Casimir bounds for V₁₂ as a 3×4 grid

All 12 sites are V⁴⁺ (s = 1/2). H = Σ J Sᵢ·Sⱼ over 17 bonds (model values, cm⁻¹):
J = 200 on 1–2, 1–5, 2–3, 3–4, 4–8, 5–6, 5–9, 6–7, 7–8, 8–12, 9–10, 10–11, 11–12
J = 100 on 2–6, 3–7, 6–10, 7–11
Bound E₀, the lowest of its 4096 energies, by splitting H into solvable pieces.

Bounds, including those in the coupled state's steps, are rounded outwards (lower ones down, upper ones up). Gaps, the slack and its shares come from the printed numbers.

If H is a sum of pieces, E₀ is at least the sum of their lowest eigenvalues. S(A) sums the spins on the sites A, so S(A)² = Σ s(s+1) + 2Σ Sᵢ·Sⱼ. Two such spins of sizes a and b, coupled to c (written a ⊗ b → c), have S(A)·S(B) = [c(c+1) − a(a+1) − b(b+1)]/2. Images are under the 4 symmetries generated by (1 4)(2 3)(5 8)(6 7)(9 12)(10 11) and (1 9)(2 10)(3 11)(4 12).

Minimizing each bond, E₀ ≥ −13×200×(1/2)×(1/2 + 1) − 4×100×(1/2)×(1/2 + 1) = −2250. That would need S₆·S(2,5,7,10) = −4×0.75 = −3, below its minimum −1.5.

A star is a site with some of its neighbours. A linear program shares the couplings among stars:
  100 S₆·S(2,5,7,10) ≥ −100×(1/2)×(2 + 1) = −150; likewise S₇·S(3,6,8,11)
  100 S₅·S(1,6,9) ≥ −100×(1/2)×(3/2 + 1) = −125; likewise S₈·S(4,7,12)
  100 S₁·S(2,5) ≥ −100×(1/2)×(1 + 1) = −100; likewise S₄·S(3,8), S₉·S(5,10) and S₁₂·S(8,11)
  100 S₂·S(1,3) ≥ −100×(1/2)×(1 + 1) = −100; likewise S₃·S(2,4), S₁₀·S(9,11) and S₁₁·S(10,12)
Pairs in several pieces get their full J: 2×100 = 200 on 1–2, 1–5, 2–3, 5–6, 6–7 (and pairs equivalent by symmetry). So E₀ ≥ −2×150 − 2×125 − 4×100 − 4×100 = −1350. Bicliques such as S(1,6)·S(2,5) gain nothing.

Any state's mean energy bounds E₀ from above. A collinear state with 2, 4, 5, 7, 10, 12 down satisfies every bond and gives −13×50 − 4×25 = −750. In a coupled state Sᵢ acts as gᵢS(A) (projection theorem), with g = 1 at first. Joining A to B adds the energy K times the product S(A)·S(B), where K = Σ J gᵢgⱼ over the bonds between them:
  Align S(1,6,9) to 3/2: g = 1/3.
  Align S(4,7,12) to 3/2: g = 1/3.
  S(1,6,9) with S₅, 3/2 ⊗ 1/2 → 1: product (2 − 3.75 − 0.75)/2 = −1.25, K = 3×200×(1/3) = 200, energy −250; g scales by (3.75 − 1.25)/2 = 5/4 and −1/4.
  S(4,7,12) with S₈, 3/2 ⊗ 1/2 → 1: product (2 − 3.75 − 0.75)/2 = −1.25, K = 3×200×(1/3) = 200, energy −250; g scales by (3.75 − 1.25)/2 = 5/4 and −1/4.
  S(4,7,8,12) with S₁₀, 1 ⊗ 1/2 → 3/2: product (3.75 − 2 − 0.75)/2 = 0.5, K = 0, energy 0; g scales by (2 + 0.5)/3.75 = 2/3 and 1/3.
  S(1,5,6,9) with S₃, 1 ⊗ 1/2 → 3/2: product (3.75 − 2 − 0.75)/2 = 0.5, K = 0, energy 0; g scales by (2 + 0.5)/3.75 = 2/3 and 1/3.
  S(4,7,8,10,12) with S₁₁, 3/2 ⊗ 1/2 → 1: product (2 − 3.75 − 0.75)/2 = −1.25, K = 100×(5/18) + 200×(1/3) + 200×(5/18) = 150, energy −187.5; g scales by (3.75 − 1.25)/2 = 5/4 and −1/4.
  S₂ with S(4,7,8,10,11,12), 1/2 ⊗ 1 → 3/2: product (3.75 − 0.75 − 2)/2 = 0.5, K = 0, energy 0; g scales by (0.75 + 0.5)/3.75 = 1/3 and 2/3.
  S(1,3,5,6,9) with S(2,4,7,8,10,11,12), 3/2 ⊗ 3/2 → 0: product (0 − 3.75 − 3.75)/2 = −3.75, K = 26525/243, energy < −409.3.
So E₀ ≤ −2×250 − 187.5 − 409.3 = −1096.8, with S = 0.

method | certified E₀ | relative gap to −1209.2
17 bonds | ≥ −2250.0 | 86%
+ 50 stars | ≥ −1350.0 | 12%
+ 6 bicliques | ≥ −1350.0 | 12%
+ mixtures of S(A)², S(B)², S(A)·S(B) on pairs, ≤ 6 connected sites, stars or bicliques (0.1 s) | ≥ −1350.0 | 12%
SDP, ⟨O†O⟩ ≥ 0 for O linear in the spins (22 moments, <0.1 s) | ≥ −2250.1 | 86%
SDP, O quadratic (427 moments, 0.4 s) | ≥ −1216.5 | 0.60%
collinear | ≤ −750.0 | 38%
coupled | ≤ −1096.8 | 9.3%
diagonalization (blocks ≤ 297, <0.1 s) | −1209.3 to −1209.2 | 0

Uncertified ⟨Sᵢ·Sⱼ⟩, averaged over images, in the ground state (coupled state in brackets): −0.517 (−0.318) on 1–2, −0.386 (−0.417) on 1–5, −0.343 (−0.417) on 2–3, −0.280 (−0.318) on 2–6, −0.399 (−0.417) on 5–6, −0.390 (−0.241) on 6–7. The last split's slack, −1209.2 + 1350 = 140.8, divides among its pieces by how far their means in that state (from unrounded correlations) exceed their minima:
piece | mean | minimum | share with images
100 S₂·S(1,3) | −86 | −100 | 40%
100 S₁·S(2,5) | −90.3 | −100 | 28%
100 S₆·S(2,5,7,10) | −135 | −150 | 21%
100 S₅·S(1,6,9) | −117.1 | −125 | 11%

Diagonalization finds S = 0 for the ground state. It puts other total spins, led by 1, above −1112.9, so at least 96.3 cm⁻¹ higher.